Pair creation of bosons on an open ladder of three rungs

The a are boson annihilation operators. Enclose the lowest eigenvalue E₀ of
  (a) H = 10a₁†a₁ + 5a₂†a₂ + 5a₃†a₃ + 7a₄†a₄ + 10a₅†a₅ + 5a₆†a₆ + (3a₁a₂ + a₁a₃ + a₂a₄ + 2a₃a₄ + a₃a₅ + a₄a₆ + 3a₅a₆ + h.c.)
  (b) H = 12a₁†a₁ + 12a₂†a₂ + 12a₃†a₃ + 12a₄†a₄ + 12a₅†a₅ + 12a₆†a₆ + (a₁a₂ + a₁a₃ + 4a₂a₄ + a₃a₄ + a₃a₅ + 4a₄a₆ + a₅a₆ + h.c.)
  (c) H = 10a₁†a₁ + 10a₂†a₂ + 13a₃†a₃ + 13a₄†a₄ + 10a₅†a₅ + 10a₆†a₆ + (3a₁a₂ + 3a₁a₃ + 3a₂a₄ + 2a₃a₄ + 3a₃a₅ + 3a₄a₆ + 3a₅a₆ + h.c.)

Bounds are rounded outwards (lower ones down, upper ones up). Percentages come from the rounded numbers as printed.

(a) Write |A|² for A†A, and share each pair term between the squares of its two sites:
  |18a₁ + 4a₂† + a₃†|² = 17 + 324a₁†a₁ + 16a₂†a₂ + a₃†a₃ + (72a₁a₂ + 18a₁a₃ + 4a₃†a₂ + h.c.)
  |2a₁† + 8a₂ + a₄†|² = 5 + 4a₁†a₁ + 64a₂†a₂ + a₄†a₄ + (16a₁a₂ + 2a₄†a₁ + 8a₂a₄ + h.c.)
  |a₁† + 8a₃ + 2a₄† + a₅†|² = 6 + a₁†a₁ + 64a₃†a₃ + 4a₄†a₄ + a₅†a₅ + (8a₁a₃ + 2a₄†a₁ + a₅†a₁ + 16a₃a₄ + 8a₃a₅ + 2a₅†a₄ + h.c.)
  |a₂† + 2a₃† + 12a₄ + a₆†|² = 6 + a₂†a₂ + 4a₃†a₃ + 144a₄†a₄ + a₆†a₆ + (2a₃†a₂ + 12a₂a₄ + a₆†a₂ + 24a₃a₄ + 2a₆†a₃ + 12a₄a₆ + h.c.)
  |a₃† + 18a₅ + 4a₆†|² = 17 + a₃†a₃ + 324a₅†a₅ + 16a₆†a₆ + (18a₃a₅ + 4a₆†a₃ + 72a₅a₆ + h.c.)
  |a₄† + 2a₅† + 8a₆|² = 5 + a₄†a₄ + 4a₅†a₅ + 64a₆†a₆ + (2a₅†a₄ + 8a₄a₆ + 16a₅a₆ + h.c.)
Subtracting these from H with weights 1/36, 1/16, 1/16, 1/24, 1/36, 1/16 leaves R, where
  144R = −316 + 99a₁†a₁ + 74a₂†a₂ + 112a₃†a₃ + 90a₄†a₄ + 99a₅†a₅ + 74a₆†a₆ − (36a₄†a₁ + 9a₅†a₁ + 28a₃†a₂ + 6a₆†a₂ + 28a₆†a₃ + 36a₅†a₄ + h.c.).
Its quadratic part is diagonally dominant, hence nonnegative, so E₀ ≥ −79/36 ≥ −2.1945.

For an upper bound, take (16 − 3a₁†a₂† − a₁†a₃† − a₂†a₄† − 2a₃†a₄† − a₃†a₅† − a₄†a₆† − 3a₅†a₆†)|0⟩. With amplitudes v₀ and vᵢⱼ, pair couplings g and frequencies ω, the energy is 2v₀Σ gᵢⱼvᵢⱼ + Σ (ωᵢ + ωⱼ)vᵢⱼ² over the squared norm. So ⟨H⟩ = [32·(−26) + 15·9 + 15 + 12 + 12·4 + 15 + 12 + 15·9]/282 = −230/141 ≤ −1.6312.

Hence −2.1945 ≤ E₀ ≤ −1.6312, a gap of 35% of the trial energy's depth below the vacuum (at 0). Numerically (uncertified) E₀ ≈ −1.9792, so the upper bound has 62% of the slack.

(b) Take
  |22a₁ + a₂† + a₃†|² = 2 + 484a₁†a₁ + a₂†a₂ + a₃†a₃ + (22a₁a₂ + 22a₁a₃ + a₃†a₂ + h.c.)
  |a₁† + 22a₂ + 4a₄†|² = 17 + a₁†a₁ + 484a₂†a₂ + 16a₄†a₄ + (22a₁a₂ + 4a₄†a₁ + 88a₂a₄ + h.c.)
  |a₁† + 22a₃ + a₄† + a₅†|² = 3 + a₁†a₁ + 484a₃†a₃ + a₄†a₄ + a₅†a₅ + (22a₁a₃ + a₄†a₁ + a₅†a₁ + 22a₃a₄ + 22a₃a₅ + a₅†a₄ + h.c.)
  |4a₂† + a₃† + 22a₄ + 4a₆†|² = 33 + 16a₂†a₂ + a₃†a₃ + 484a₄†a₄ + 16a₆†a₆ + (4a₃†a₂ + 88a₂a₄ + 16a₆†a₂ + 22a₃a₄ + 4a₆†a₃ + 88a₄a₆ + h.c.)
  |a₃† + 22a₅ + a₆†|² = 2 + a₃†a₃ + 484a₅†a₅ + a₆†a₆ + (22a₃a₅ + a₆†a₃ + 22a₅a₆ + h.c.)
  |4a₄† + a₅† + 22a₆|² = 17 + 16a₄†a₄ + a₅†a₅ + 484a₆†a₆ + (4a₅†a₄ + 88a₄a₆ + 22a₅a₆ + h.c.)
Subtracting these from H with weights 1/44, 1/44, 1/44, 1/44, 1/44, 1/44 leaves R, where
  44R = −74 + 42a₁†a₁ + 27a₂†a₂ + 41a₃†a₃ + 11a₄†a₄ + 42a₅†a₅ + 27a₆†a₆ − (5a₄†a₁ + a₅†a₁ + 5a₃†a₂ + 16a₆†a₂ + 5a₆†a₃ + 5a₅†a₄ + h.c.).
Its quadratic part is diagonally dominant, hence nonnegative, so E₀ ≥ −37/22 ≥ −1.6819.

For an upper bound, take (16 − a₁†a₂† − a₁†a₃† − 3a₂†a₄† − a₃†a₄† − a₃†a₅† − 3a₄†a₆† − a₅†a₆†)|0⟩. So ⟨H⟩ = [32·(−29) + 24 + 24 + 24·9 + 24 + 24 + 24·9 + 24]/279 = −376/279 ≤ −1.3476.

Hence −1.6819 ≤ E₀ ≤ −1.3476, a gap of 25% of the trial energy's depth below the vacuum (at 0). Numerically E₀ ≈ −1.6407, so the upper bound has 88% of the slack.

(c) Take
  |6a₁ + a₂† + a₃†|² = 2 + 36a₁†a₁ + a₂†a₂ + a₃†a₃ + (6a₁a₂ + 6a₁a₃ + a₃†a₂ + h.c.)
  |a₁† + 6a₂ + a₄†|² = 2 + a₁†a₁ + 36a₂†a₂ + a₄†a₄ + (6a₁a₂ + a₄†a₁ + 6a₂a₄ + h.c.)
  |3a₁† + 22a₃ + 2a₄† + 3a₅†|² = 22 + 9a₁†a₁ + 484a₃†a₃ + 4a₄†a₄ + 9a₅†a₅ + (66a₁a₃ + 6a₄†a₁ + 9a₅†a₁ + 44a₃a₄ + 66a₃a₅ + 6a₅†a₄ + h.c.)
  |3a₂† + 2a₃† + 22a₄ + 3a₆†|² = 22 + 9a₂†a₂ + 4a₃†a₃ + 484a₄†a₄ + 9a₆†a₆ + (6a₃†a₂ + 66a₂a₄ + 9a₆†a₂ + 44a₃a₄ + 6a₆†a₃ + 66a₄a₆ + h.c.)
  |a₃† + 6a₅ + a₆†|² = 2 + a₃†a₃ + 36a₅†a₅ + a₆†a₆ + (6a₃a₅ + a₆†a₃ + 6a₅a₆ + h.c.)
  |a₄† + a₅† + 6a₆|² = 2 + a₄†a₄ + a₅†a₅ + 36a₆†a₆ + (a₅†a₄ + 6a₄a₆ + 6a₅a₆ + h.c.)
Subtracting these from H with weights 1/4, 1/4, 1/44, 1/44, 1/4, 1/4 leaves R, where
  44R = −132 + 24a₁†a₁ + 24a₂†a₂ + 62a₃†a₃ + 62a₄†a₄ + 24a₅†a₅ + 24a₆†a₆ − (17a₄†a₁ + 9a₅†a₁ + 17a₃†a₂ + 9a₆†a₂ + 17a₆†a₃ + 17a₅†a₄ + h.c.).
The quadratic part of 44R is (1/24)|24a₁ − 17a₄ − 9a₅|² + (11/120)|−17a₄ + 15a₅|² + (352/15)|a₄|² + (1/24)|24a₂ − 17a₃ − 9a₆|² + (11/120)|−17a₃ + 15a₆|² + (352/15)|a₃|², so E₀ ≥ −3.

For an upper bound, take (16 − 2a₁†a₂† − 2a₁†a₃† − 2a₂†a₄† − a₃†a₄† − 2a₃†a₅† − 2a₄†a₆† − 2a₅†a₆†)|0⟩. So ⟨H⟩ = [32·(−38) + 20·4 + 23·4 + 23·4 + 26 + 23·4 + 23·4 + 20·4]/281 = −662/281 ≤ −2.3558.

Hence −3 ≤ E₀ ≤ −2.3558, a gap of 27% of the trial energy's depth below the vacuum (at 0). Numerically E₀ ≈ −2.8601, so the upper bound has 78% of the slack.